Building Bazley's bound for ¹A₁, ³A₁ and ³B₂ in LiH₂³⁺ (isosceles triangle with apex angle 75°, R = 1.25 bohr)

Two electrons move in the continuum around fixed nuclei: H(1) and H(2) are each a distance R from Li, at an angle of 75°, where R = 1.25. In atomic units Ĥ = h₁ + h₂ + 1/r₁₂, with h = −∇²/2 − 1/r_H(1) − 3/r_Li − 1/r_H(2). Energies omit the nuclear repulsion, 2·3/1.25 + 1/1.522 ≈ 5.457. The point group is C2v, with H(1) at (0, 0.76, −0.60), Li at (0, 0, 0.40) and H(2) at (0, −0.76, −0.60). In each of the sectors ¹A₁ (totally symmetric), ³A₁ and ³B₂ (transforming like y), the levels are E₀ ≤ E₁ ≤ …, with each multiplet counted once. Which configurations carry the lower bound on E₀?

Bounds are rounded outwards (lower ones down, upper ones up). Gaps and percentages come from the printed numbers.

The states of h below −0.59 are counted by the eigenvalues above 1 of its Birman–Schwinger kernel. Expanding that in 1950 Sturmians, with a bound on the rest, shows that eigenvalue number 31 is at most 0.941, so there are only 30: 13×a₁ + 7×b₂ + 7×b₁ + 3×a₂. Gaussian orbitals |i⟩ approximate those, and 4×b₂ + 3×b₁ + 7×a₁ + a₂ more, marked °, allow for correlation. Bounds on their residuals prove h ≥ Σ eᵢ|i⟩⟨i| − 0.59(1 − P), where P projects on all 45. These are the main ones used below, with their radius about the centre of charge, their mean inverse distance from each kind of centre (which shows where they sit) and their e:

orbital | √⟨r²⟩ | ⟨1/r_H(1)⟩ | ⟨1/r_Li⟩ | e
1a₁ | 0.673 | 0.83 | 2.97 | −6.129
2a₁ | 1.23 | 1.12 | 1.03 | −3.066
1b₂ | 1.35 | 0.99 | 0.88 | −2.721
3a₁ | 1.9 | 0.51 | 0.87 | −2.067
2b₂ | 2.1 | 0.65 | 0.63 | −1.509
4a₁ | 2.3 | 0.58 | 0.55 | −1.439
5a₁ | 2.5 | 0.51 | 0.52 | −1.332
6a₁ | 2.7 | 0.48 | 0.49 | −1.318
3b₂ | 3.0 | 0.45 | 0.45 | −1.242
7a₁ | 3.8 | 0.31 | 0.43 | −1.043
9a₁ | 4.3 | 0.32 | 0.31 | −0.799
7b₂ | 5.4 | 0.26 | 0.27 | −0.716
13a₁ | 6.3 | 0.20 | 0.26 | −0.629
16a₁° | 2.9 | 0.79 | 1.04 | −0.222
9b₂° | 2.8 | 1.14 | 0.65 | −0.163
11b₂° | 1.2 | 1.17 | 1.44 | 1.363
20a₁° | 1.1 | 0.77 | 3.86 | 3.563

Without repulsion a configuration has its bare energy, the sum of its e. A state with an electron outside P is only known to lie above −6.129 − 0.59 = −6.719, a ceiling on every bound from these orbitals. Bazley's projection restores part of the repulsion: by Cauchy–Schwarz, 1/r₁₂ is at least the operator that is (Q r₁₂ Q)⁻¹ on a set Q of configurations and 0 elsewhere, so that replacement lowers every level. A bound is set either by an eigenvalue of the matrix inside Q or by something left outside. Q starts from the lowest configuration. Each later step adds the lowest one outside if that holds the bound down, and otherwise the one that gains most at that step. The first few give a certificate: with their bare energies D on a diagonal and a rounded matrix M ≥ Q r₁₂ Q, completing squares in D + M⁻¹ − x leaves as many negative ones as there are eigenvalues below x. That is done with the exact M⁻¹ and shown rounded, without terms under 0.0005, and rounding M and x can leave it a little below the table's row for the same configurations. The conclusions use each table's last row, and not these short certificates.

¹A₁ has 20·21/2 (a₁⊗a₁) + 11·12/2 (b₂⊗b₂) + 10·11/2 (b₁⊗b₁) + 4·5/2 (a₂⊗a₂) = 341 configurations. From above, 128 correlated Gaussians give −10.5563, which leaves 1.7017 to recover from bare (1a₁)².

added to Q | its bare energy | bound set by | E₀ ≥ | recovered
(1a₁)² | −6.129 − 6.129 = −12.258 | Q's matrix | −10.900 | 79.8%
1a₁ 3a₁ | −6.129 − 2.067 = −8.196 | Q's matrix | −10.871 | 81.5%
1a₁ 2a₁ | −6.129 − 3.066 = −9.195 | Q's matrix | −10.845 | 83.0%
1a₁ 20a₁° | −6.129 + 3.563 = −2.566 | Q's matrix | −10.822 | 84.4%
1a₁ 16a₁° | −6.129 − 0.222 = −6.351 | Q's matrix | −10.812 | 85.0%
1a₁ 7a₁ | −6.129 − 1.043 = −7.172 | Q's matrix | −10.801 | 85.6%
1a₁ 13a₁ | −6.129 − 0.629 = −6.758 | Q's matrix | −10.793 | 86.1%
all 341 |  | Q's matrix | −10.658 | 94.0%

For the first three, with x = −10.847:

rows of M | rows of M⁻¹, to four decimals | diagonal of D + M⁻¹ − x
0.737  −0.180  −0.172 | 1.4307  0.1394  0.1705 | 0.0197
−0.180  1.690  0.129 | 0.1394  0.6097  −0.0409 | 3.2607
−0.172  0.129  1.338 | 0.1705  −0.0409  0.7732 | 2.4252

The quadratic form is about 3.261(v₂ + 0.043v₁ − 0.013v₃)² + 2.425(v₃ + 0.071v₁)² + 0.0015v₁². Outside Q nothing is below 1a₁ 4a₁ at −7.568, so E₀ ≥ −10.847, against the table's −10.845.

³A₁ has 20·19/2 (a₁⊗a₁) + 11·10/2 (b₂⊗b₂) + 10·9/2 (b₁⊗b₁) + 4·3/2 (a₂⊗a₂) = 296 configurations. From above, 256 correlated Gaussians give −8.4392, which leaves 0.7558 to recover from bare 1a₁ 2a₁.

added to Q | its bare energy | bound set by | E₀ ≥ | recovered
1a₁ 2a₁ | −6.129 − 3.066 = −9.195 | Q's matrix | −8.517 | 89.7%
1a₁ 4a₁ | −6.129 − 1.439 = −7.568 | Q's matrix | −8.508 | 90.9%
2a₁ 3a₁ | −3.066 − 2.067 = −5.133 | Q's matrix | −8.503 | 91.6%
1a₁ 5a₁ | −6.129 − 1.332 = −7.461 | Q's matrix | −8.500 | 92.0%
1a₁ 16a₁° | −6.129 − 0.222 = −6.351 | Q's matrix | −8.497 | 92.4%
1a₁ 6a₁ | −6.129 − 1.318 = −7.447 | Q's matrix | −8.494 | 92.7%
1a₁ 9a₁ | −6.129 − 0.799 = −6.928 | Q's matrix | −8.492 | 93.0%
all 296 |  | Q's matrix | −8.449 | 98.7%

For the first three, with x = −8.504:

rows of M | rows of M⁻¹, to four decimals | diagonal of D + M⁻¹ − x
1.474  −0.247  −0.174 | 0.6964  0.0709  0.0518 | 0.0054
−0.247  2.419  0.009 | 0.0709  0.4206  0.0037 | 1.3566
−0.174  0.009  2.327 | 0.0518  0.0037  0.4336 | 3.8046

The quadratic form is about 3.805(v₃ + 0.014v₁ + 0.001v₂)² + 1.357(v₂ + 0.052v₁)² + 0.0010v₁². Outside Q nothing is below 1a₁ 3a₁ at −8.196, so E₀ ≥ −8.504, against the table's −8.503.

³B₂ has 20·11 (a₁⊗b₂) + 10·4 (b₁⊗a₂) = 260 configurations. From above, 256 correlated Gaussians give −8.0986, which leaves 0.7514 to recover from bare 1a₁ 1b₂.

added to Q | its bare energy | bound set by | E₀ ≥ | recovered
1a₁ 1b₂ | −6.129 − 2.721 = −8.850 | Q's matrix | −8.177 | 89.6%
1a₁ 3b₂ | −6.129 − 1.242 = −7.371 | Q's matrix | −8.164 | 91.3%
1b₂ 3a₁ | −2.721 − 2.067 = −4.788 | Q's matrix | −8.158 | 92.1%
1a₁ 9b₂° | −6.129 − 0.163 = −6.292 | Q's matrix | −8.153 | 92.8%
1a₁ 7b₂ | −6.129 − 0.716 = −6.845 | Q's matrix | −8.147 | 93.6%
1a₁ 11b₂° | −6.129 + 1.363 = −4.766 | Q's matrix | −8.143 | 94.1%
2a₁ 2b₂ | −3.066 − 1.509 = −4.575 | Q's matrix | −8.141 | 94.4%
all 260 |  | Q's matrix | −8.107 | 98.9%

For the first three, with x = −8.159:

rows of M | rows of M⁻¹, to four decimals | diagonal of D + M⁻¹ − x
1.485  −0.341  −0.192 | 0.6989  0.0798  0.0553 | 0.0079
−0.341  2.949  0.055 | 0.0798  0.3484  −0.0016 | 1.1364
−0.192  0.055  2.349 | 0.0553  −0.0016  0.4303 | 3.8013

The quadratic form is about 3.801(v₃ + 0.015v₁)² + 1.136(v₂ + 0.070v₁)² + 0.0015v₁². Outside Q nothing is below 1a₁ 2b₂ at −7.638, so E₀ ≥ −8.159, against the table's −8.158.

Taking out of the full Q every configuration with an orbital of one symmetry lowers the bounds by:

orbitals | ¹A₁ | ³A₁ | ³B₂
a₁ | 1.600 (to bare (1a₁)²) | 0.746 (to bare 1a₁ 2a₁) | 0.743 (to bare 1a₁ 1b₂)
b₂ | 0.025 | 0.006 | 0.743 (to bare 1a₁ 1b₂)
b₁ | 0.025 | 0.003 | 0.004
a₂ | 0.001 | under 0.001 | 0.004

The full bounds took 23 s. In the vector that attains each (uncertified), the slack comes from the projected repulsion and from replacing h by e. Those two parts reach from the unrounded bound up to that vector's own true energy, and so need not add up to the gap to the Gaussians' upper bound. That gap is also given relative to the ionization energy (the ion's ground energy, from a separate trial function, less this level's upper bound: −6.128 + 10.556 = 4.428 for ¹A₁, −6.128 + 8.439 = 2.311 for ³A₁, −6.128 + 8.098 = 1.970 for ³B₂).

sector | leading weights | true − projected repulsion | ⟨h₁ + h₂⟩ − bare | gap
¹A₁ | (1a₁)² 0.977, 1a₁ 2a₁ 0.011, 1a₁ 3a₁ 0.0060 | 1.6112 − 1.5026 = 0.1086 | 0.0060 | 0.1017 (2.3%)
³A₁ | 1a₁ 2a₁ 0.985, 1a₁ 4a₁ 0.0049, 1a₁ 3a₁ 0.0025 | 0.7240 − 0.7176 = 0.0064 | 0.0060 | 0.0098 (0.42%)
³B₂ | 1a₁ 1b₂ 0.981, 1a₁ 3b₂ 0.011, 1a₁ 2b₂ 0.0027 | 0.7154 − 0.7094 = 0.0060 | 0.0044 | 0.0084 (0.43%)